A random-field ferromagnet on the triangular tube, repeating every 15 sites

The infinite triangular tube has sites (0,0,0), (0,1,0), (0,0,1), repeated with period (1,0,0), with metric R² = x² + y² + yz + z². Spins σ = ±1 have H = −Σ J σσ′ − Σ η σ, with bonds on the pairs at R² = 1. The couplings have period (5,0,0). A cell's sites are a (0,0,0), b (1,0,0), c (2,0,0), d (3,0,0), e (4,0,0), f (0,1,0), g (1,1,0), h (2,1,0), i (3,1,0), j (4,1,0), k (0,0,1), l (1,0,1), m (2,0,1), n (3,0,1), o (4,0,1). Two letters name a bond, which may cross into the next cell. Unless listed, J = 1 and η = 0.

Sample 1: η = 1 on k; η = −2 on h; η = 2 on i, m; η = −3 on l; η = 3 on a, d; η = −4 on b, e, n; η = 4 on c, f, g.
Sample 2: η = 1 on h; η = −2 on m; η = 2 on f, n, o; η = −3 on d, l; η = −4 on g, j; η = 4 on i.
Sample 3: η = 1 on f, g; η = −2 on o; η = 2 on d, e, k; η = −3 on a; η = 3 on n; η = −4 on b, m; η = 4 on l.
Sample 4: η = 1 on n; η = −2 on c; η = 2 on k; η = −3 on j; η = 3 on d, e; η = 4 on b.

Bound each sample's ground-state energy per cell, E₀, over all configurations of the infinite lattice.

Per cell, E = −S + 2W, where S is the sum of the strengths |J| and |η|, and W is that sum over the broken (positive) terms. A path of bonds between opposite fields, written [a…b], must break a bond or an end's field. If such paths are weighted so that those through each term add to at most its strength, their total weight is at most W. Those tried here repeat no letter and have at most 6 terms.

Sample 1 has S = 70. Its shortest candidates have 3 terms ([ab], [ae], [bc], [bg], [ch], [de], [dn], [gh], [gl], [hi], [hm], [in], [kl], [lm], [mn]), and the best weights give W ≥ 13. Breaking ab, ae, bc, bg, de, dn, gl, in, kl, h, m in every cell (a single letter is a field) would pay for these, but gives [cmn] no break. Allowing up to 4, 5 terms (47, 144 candidates) gives 15, 16.
The certificate puts weight 1 on [ab], [ae], [bg], [bc], [ch], [dn], [de], [gl], [gh], [in], [kl], [lm], [mn], [ejf], [akoe], [ijon]. So E₀ ≥ −70 + 2·16 = −38.
Setting σ = −1 only on b, e, l, n, o breaks ab, ae, bc, bg, de, dn, ej, gl, in, jo, kl, ko, lm, mn, h, so W = 16 and E₀ = −38. The shortest paths proved 81% of W. A ground state can break terms with spare strength only at zero density, and here these are af, bl, cd, cm, di, fg, fk, hi, hm, b, c, d, f, g.

Sample 2 has S = 57. Its shortest candidates have 3 terms ([di], [dn], [fg], [fj], [gh], [hm], [ij], [jo], [mn]), and the best weights give W ≥ 8. Breaking di, dn, fg, fj, ij, jo, mn, h in every cell would pay for these, but gives [deo] no break. Allowing up to 4 terms (30 candidates) gives 11.
The certificate puts weight 1 on [di], [fg], [fj], [hm], [ij], [mn], [dni], [deo], [ghi], [jon], [lko]. So E₀ ≥ −57 + 2·11 = −35.
Setting σ = −1 on the whole cell breaks f, h, i, n, o, so W = 11 and E₀ = −35. The shortest paths proved 73% of W. Strength is spare on ab, ae, af, ak, bc, bg, bl, cd, ch, cm, ej, fk, gl, lm, g, j, l.

Sample 3 has S = 58. Its shortest candidates have 3 terms ([ae], [af], [ak], [bg], [bl], [eo], [ko], [lm], [mn], [no]), and the best weights give W ≥ 9. Breaking ae, af, ak, bg, bl, lm, mn, o in every cell would pay for these, but gives [bcd] no break. Allowing up to 4, 5 terms (36, 100 candidates) gives 11, 12.
The certificate puts weight 1 on [ak], [af], [ae], [bl], [eo], [lm], [mn], [no], [bgl], [dcm], [bchg], [dihm]. So E₀ ≥ −58 + 2·12 = −34.
Setting σ = −1 only on a, b, c, m breaks ae, af, ak, bg, bl, cd, ch, hm, lm, mn, o, so W = 12 and E₀ = −34. The shortest paths proved 75% of W. Strength is spare on ab, de, dn, ej, fg, fj, fk, ij, in, jo, kl, ko, b, k, l, n.

Sample 4 has S = 48. Its shortest candidates have 3 terms ([bc], [cd], [ej]), and the best weights give W ≥ 3. Breaking bc, cd, ej in every cell would pay for these, but gives [cmn] no break. Allowing up to 4 terms (13 candidates) gives 5.
The certificate puts weight 1 on [bc], [cd], [ej], [jfk], [jin]. So E₀ ≥ −48 + 2·5 = −38.
Setting σ = +1 on the whole cell breaks c, j, so W = 5 and E₀ = −38. The shortest paths proved 60% of W.

All this took 0.1 s, with the cell's paths already listed.